A moment bootstrap for the Hubbard model with exchange on the body-centred cubic lattice at n = 1

Spin-½ electrons move on an infinite three-dimensional lattice. The bond vectors, in the lattice basis, are (1,0,0), (0,1,0), (0,0,1), (1,1,1). Each site has eight bonds.

  H = Σ_bonds [−t T_ij + J S_i·S_j] + Σ_sites (U/2) q_i²,

with T_ij = Σ_σ (c†_iσ c_jσ + h.c.), q_i = n_i − 1 and S_i the spin at i. Here t = 1, J = −1 and U = 1. There is n = 1 electron per site, and e is the ground-state energy per site. Which families of operators raise the lower bound on e most?

Bounds on e are rounded outwards (lower ones down, upper ones up). Gaps and percentages come from the rounded bounds.

For any operators O_a, the matrix ⟨O_a† O_b⟩ is positive semidefinite. The expectation values (moments) of a ground state averaged over the symmetries of H, particle–hole included, obey this. So the least energy of all symmetric moments that do, and that have the given density, is a lower bound, which a sum of squares certifies. Sites are named by position, so 100 is the site at (1,0,0). The equation of motion
  [c↑(111), H] = −[c↑(000) + c↑(011) + c↑(101) + c↑(110) + c↑(112) + c↑(121) + c↑(211) + c↑(222)] + (n↓(111) − ½) c↑(111) − 0.5([S(000) + S(011) + S(101) + S(110) + S(112) + S(121) + S(211) + S(222)]·σ c(111))↑
suggests which O to try, with σ the Pauli matrices.

Positive density matrices on single bonds, kept throughout, give e ≥ −6.3471. At that optimum the amplitudes g = ⟨c†_i↑ c_j↑⟩ around a site have Σg² = 8 × 0.494² ≈ 1.952, above Pauli's limit ⟨n↑⟩(1 − ⟨n↑⟩) = 0.500 × 0.500 ≈ 0.250. Operators are taken from windows: those of radius 0 and 1, counted in bonds, around the sites 000 001 010 011 100 101 110 111 hold 8 and 40 sites. Taking as O every c_i and c†_i in the largest window gives −2.6446. That optimum has Σg² = 8 × 0.14815² ≈ 0.176. The site is empty, spin up, spin down or doubly occupied with probabilities 0.121, 0.379, 0.379 and 0.121, for which Cauchy–Schwarz allows 0.379(√0.121 + √0.121)² ≈ 0.183. Adding b_iσ = (2n_i,−σ − 1)c_iσ gives −2.5307.

Upper bounds come from trial states. Uncorrelated sites, filled at random so as to minimize just the on-site terms, have energy 0. A Hartree–Fock state (local spins up to 0.23, a net spin of 0.23 per site) gives e ≤ −1.7781. Separate rods holding 7/12 of the bonds, in matrix-product states of bond dimension 50, give e ≤ −1.2014. A gap is the distance from a lower bound to −1.7781, relative to the energy 1.7781 gained over the uncorrelated sites.

Each round now tries every remaining family and keeps the best. One-site operators fill the window of radius 1, and the others that of radius 0, which has 13 bonds. Here a pair i, j is a bond; a triple i, j, k is any three connected sites; l is two bonds from i. Adjoints and all spin components are included. The 4-site ρ is the density matrix of the sites 000 001 011 111. Trials above a size limit were skipped. Each entry is the rise of the rounded lower bound, in percent of the distance 0.7526 from −2.5307 to the upper bound, and 0 stands for anything under 0.05.
family | new moments at first | round 1 | round 2 | round 3 | round 4 | round 5 | round 6
{n_i, n_i², S_i, c†_i c_j} | 83 | 5.5 | 0 | 0 | 0 | 0 | 0.1
{c_i c_i, c_i c_j} | 30 | 5.5 | 0 | 0 | 0 | 0 | 0
q_i c_j | 39 | 6.4 | 0.5 | 0.2 | 0.1 | 0.2 | 0.3
S_i c_j | 48 | 35.1 | kept | kept | kept | kept | kept
c†_i c_j c_j | 39 | 6.6 | 0.7 | 0.2 | 0.1 | 0.3 | kept
S_i S_j | 20 | 0 | 0 | 0 | 0 | 0 | 0
S_i b_j | 48 | 2.3 | 0.5 | 0.3 | kept | kept | kept
c†_i c_j c_k | 454 | 1.0 | not tried | not tried | not tried | not tried | not tried
q_i q_j c_k | 304 | 0 | 0 | 0 | 0 | 0.1 | not tried
q_i c_l | 51 | 0 | 0 | 0.2 | 0.1 | 0.2 | 0.2
S_i c_l | 65 | 0.2 | 9.7 | kept | kept | kept | kept
4-site ρ | 96 | 7.8 | 3.7 | 0.2 | 0.2 | kept | kept
Once S_i c_j is in, the gain from S_i c_l grows from 0.2% to 9.7%. Most of what c†_i c_j c_j offered in round 1 is also supplied by S_i c_j. Most of what q_i c_j offered in round 1 is also supplied by S_i c_j.

In the ladder each row adds to those above it. The last columns are some uncertified means at one optimum. Sums and limits use their unrounded values.
added | moments | largest matrix | seconds for this solve alone | lower bound | gap | q_i² | T_ij | S_i·S_j | Σg² | its Cauchy–Schwarz limit
bonds only | 7 | 4 | <0.1 | −6.3471 | 257% | 0.577 | 1.976 | −0.317 | 1.952 | 0.244
c_i | 13 | 40 | <0.1 | −2.6446 | 49% | 0.242 | 0.593 | 0.099 | 0.176 | 0.183
b_i | 27 | 80 | <0.1 | −2.5307 | 42% | 0.357 | 0.574 | 0.103 | 0.165 | 0.230
S_i c_j | 75 | 106 | 0.2 | −2.2667 | 27% | 0.365 | 0.539 | 0.073 | 0.145 | 0.232
S_i c_l | 138 | 130 | 0.2 | −2.1939 | 23% | 0.362 | 0.534 | 0.059 | 0.143 | 0.231
S_i b_j | 226 | 156 | 0.5 | −2.1917 | 23% | 0.369 | 0.537 | 0.057 | 0.144 | 0.233
4-site ρ | 308 | 156 | 0.7 | −2.1900 | 23% | 0.368 | 0.538 | 0.056 | 0.144 | 0.233
c†_i c_j c_j | 375 | 182 | 1 | −2.1878 | 23% | 0.370 | 0.539 | 0.054 | 0.145 | 0.233
q_i c_j | 451 | 208 | 2 | −2.1854 | 23% | 0.372 | 0.540 | 0.053 | 0.146 | 0.234
A spin with eight neighbours has Σ_j S_i·S_j ≥ −2.5. In the row 'bonds only', a site holds a spin with probability 0.422, which allows −1.055, yet the sum is −2.537. The later rows respect this to 0.01.

From the bound −2.1854 after round 6, leaving out c_i costs 0.9078; S_i c_j costs 0.1557; b_i costs 0.1296; S_i c_l costs 0.0373; 4-site ρ costs 0.0031; c†_i c_j c_j costs 0.0028; q_i c_j costs 0.0024; S_i b_j costs 0.0016.

The gap 0.4073 of the best bound splits among the terms of H by the difference of their uncertified means:
term | coefficient per site | mean in the bound | in the best trial state | part of the gap
q_i² | 0.5 | 0.3719 | 0.3908 | 0.009
T_ij | −4 | 0.5400 | 0.4585 | 0.326
S_i·S_j | −4 | 0.0528 | 0.0349 | 0.072

Result: −2.1854 ≤ e ≤ −1.7781, a gap of 23%.